Heat-bath dynamics of the paths of a 3-state Markov chain

A doubly infinite sequence of the letters a, b, c is a stationary Markov chain, whose transition matrix is [[2,2,2], [2,0,4], [1,4,1]]/6. At rate 1 each site is redrawn given all the others. Bound the generator's gap Δ in equilibrium.

All bounds are rounded outwards (lower ones down, upper ones up). The percentage width comes from the printed bounds, as does the percentage after “at least”, which is rounded down.

Minus the generator is H = Σhᵢ, with projectors hᵢ = 1 − (conditional average over site i). In each context, with a dot for that site, the odds of a:b:c are
2:2:1 in a·a
1:0:2 in a·b c·b
2:4:1 in a·c
1:0:1 in b·a b·c
1:0:4 in b·b
2:8:1 in c·a
2:16:1 in c·c
The moves connect all fillings of 2 or more sites, so only constants are invariant.

Path coupling gives Δ ≥ κ if a one-site difference between two copies always heals faster, by κ, than it spreads. The same update rule extends to forbidden configurations, so the copies may pass through those. The difference heals at rate 1, and spreads at the total variation by which it shifts a neighbour's law. When the site beyond is a, b, c, that is:
difference | left | right | worst total
a/b | 7/15, 3/10, 8/11 | 2/5, 2/15, 4/7 | 100/77
a/c | 6/35, 0, 24/209 | 18/55, 0, 36/133 | 192/385
b/c | 4/7, 3/10, 16/19 | 8/11, 2/15, 16/19 | 32/19
So κ = 1 − 32/19 = −13/19, which fails.

H² is H plus anticommutators, and only nearby ones can be negative. They obey {hᵢ,hⱼ} ≥ −c(hᵢ + hⱼ), with c the largest canonical correlation below 1 between the two sites, given the rest. The leading cases, one for each nonzero value:
context | joint weights | c²
a··a | [[4,4,2], [4,0,4], [2,8,1]] | 1925x² − 713x + 6 = 0, x = 0.362
a··b | [[2,0,4], [2,0,8], [1,0,2]] | 4/175
a··c | [[4,8,2], [4,0,4], [2,16,1]] | 4655x² − 1961x + 12 = 0, x = 0.415
b··a | [[2,2,1], [0,0,0], [2,8,1]] | 27/275
b··c | [[2,4,1], [0,0,0], [2,16,1]] | 54/665
c··a | [[4,4,2], [16,0,16], [2,8,1]] | 11495x² − 5954x + 24 = 0, x = 0.514
c··b | [[2,0,4], [8,0,32], [1,0,2]] | 16/1045
c··c | [[4,8,2], [16,0,16], [2,16,1]] | 27797x² − 17120x + 48 = 0, x = 0.613
So c ≤ 0.783: H² ≥ (1 − 2c)H has coefficient −0.566 and fails.

The transfer matrix on a, b, c is [[2,2,2], [2,0,4], [1,4,1]]/6. From (x − 1)(18x² + 9x − 1) = 0 its top eigenvalue is 1, with left vector (7, 9, 10) and right (1, 1, 1). So P(aa) = 7/78, P(ab) = 7/78, P(ac) = 7/78, P(ba) = 3/26, P(bc) = 3/13, P(ca) = 5/78, P(cb) = 10/39, P(cc) = 5/78.

Upper bounds. A test function Σₓe^(ikx)uₓ gives Δ ≤ f/S, its Dirichlet form over its variance, per site. Below, [w] is 1 where the string w occurs and 0 elsewhere. For u = [b] − [c] at k = π, f sums probability × rate × |change|² over one direction of each move that contributes: a(b→a)a 7/234 × 2/5 × 1; a(b→a)c 7/117 × 2/7 × 1; a(c→a)a 7/468 × 2/5 × 1; a(c→a)b 7/117 × 1/3 × 1; a(c→a)c 7/468 × 2/7 × 1; a(c→b)a 7/468 × 2/5 × 4; a(c→b)c 7/468 × 4/7 × 4; b(c→a)a 1/26 × 1/2 × 1; b(c→a)b 2/13 × 1/5 × 1; b(c→a)c 1/26 × 1/2 × 1; c(b→a)a 10/117 × 2/11 × 1; c(b→a)c 20/117 × 2/19 × 1; c(c→a)a 5/468 × 2/11 × 1; c(c→a)b 5/117 × 1/3 × 1; c(c→a)c 5/468 × 2/19 × 1; c(c→b)a 5/468 × 8/11 × 4; c(c→b)c 5/468 × 16/19 × 4. S is the Fourier sum of the covariances at all distances, and both come from unrounded values. The best few distinct bounds from each length of string, with k the best multiple of π/2 or π/3 for each u:
u | mean | covariance at distance 0, 1, … | k | S | f | Δ ≤
[b] | 9/26 | 153/676, −81/676, 49/676 | π | 171/208 | 0.0939 | 0.115
[c] | 5/13 | 40/169, −85/1014, 335/6084 | π | 35/52 | 0.148 | 0.220
[a] − [b] | −1/13 | 103/169, −41/338, 575/6084 | π | 17/13 | 0.398 | 0.305
[b] − [c] | −1/26 | 493/676, −287/676, 769/3042 | π | 587/208 | 0.3045 | 0.108
[bc] | 3/13 | 30/169, −9/169, 25/507 | π | 27/52 | 301/2470 | 0.235
[cb] | 10/39 | 290/1521, −100/1521, 220/4563 | π | 5/9 | 1084/9405 | 0.208
[bcb] | 2/13 | 22/169, −4/169, 68/1521 | π | 5/13 | 0.1176 | 0.306
[cbc] | 20/117 | 0.142, −400/13689, 640/13689 | π | 400/1053 | 0.152 | 0.401
Optimizing u on 2, 3, 4, 5, 6 sites (5, 14, 38, 104, 284 parameters, 0.6 s) gives Δ ≤ 0.0971, 0.0862, 0.0859, 0.0859, 0.0858 at k = π.

Lower bounds. Let εₘ be the least nonzero level of m consecutive terms with the worst fixed boundary. Terms more than 1 apart commute, so their products are ≥ 0, and ‖h‖ ≤ 1. Squaring the block and adding its translates, as Knabe did, then gives Δ ≥ (mεₘ − 1)/(m − 1), which no length below makes positive. Gosset and Mozgunov's weights j(m + 1 − j) on the terms give (35/32)(ε₅ − 1/7) at m = 5. A semidefinite program also finds a γ for which H² − γH splits into positive m-term pieces and positive distant products, so Δ ≥ γ.
m | largest matrix | εₘ ≥ | that boundary | Gosset–Mozgunov | unknowns in the program | γ | seconds
2 | 8 | 0.2170 | c…c | none | 17 | fails (≈ −0.28) | 0.03
3 | 22 | 0.2063 | c…c | none | 178 | 0.0259 | 0.1
4 | 60 | 0.1622 | c…c | none | 1470 | 0.0814 | 2
5 | 164 | 0.1503 | c…a | 0.00814 | – | not run | 0.09

So 0.0814 ≤ Δ ≤ 0.0858, a width of 5.1% of the upper bound. The level ε₅ exceeds Δ by at least 75%.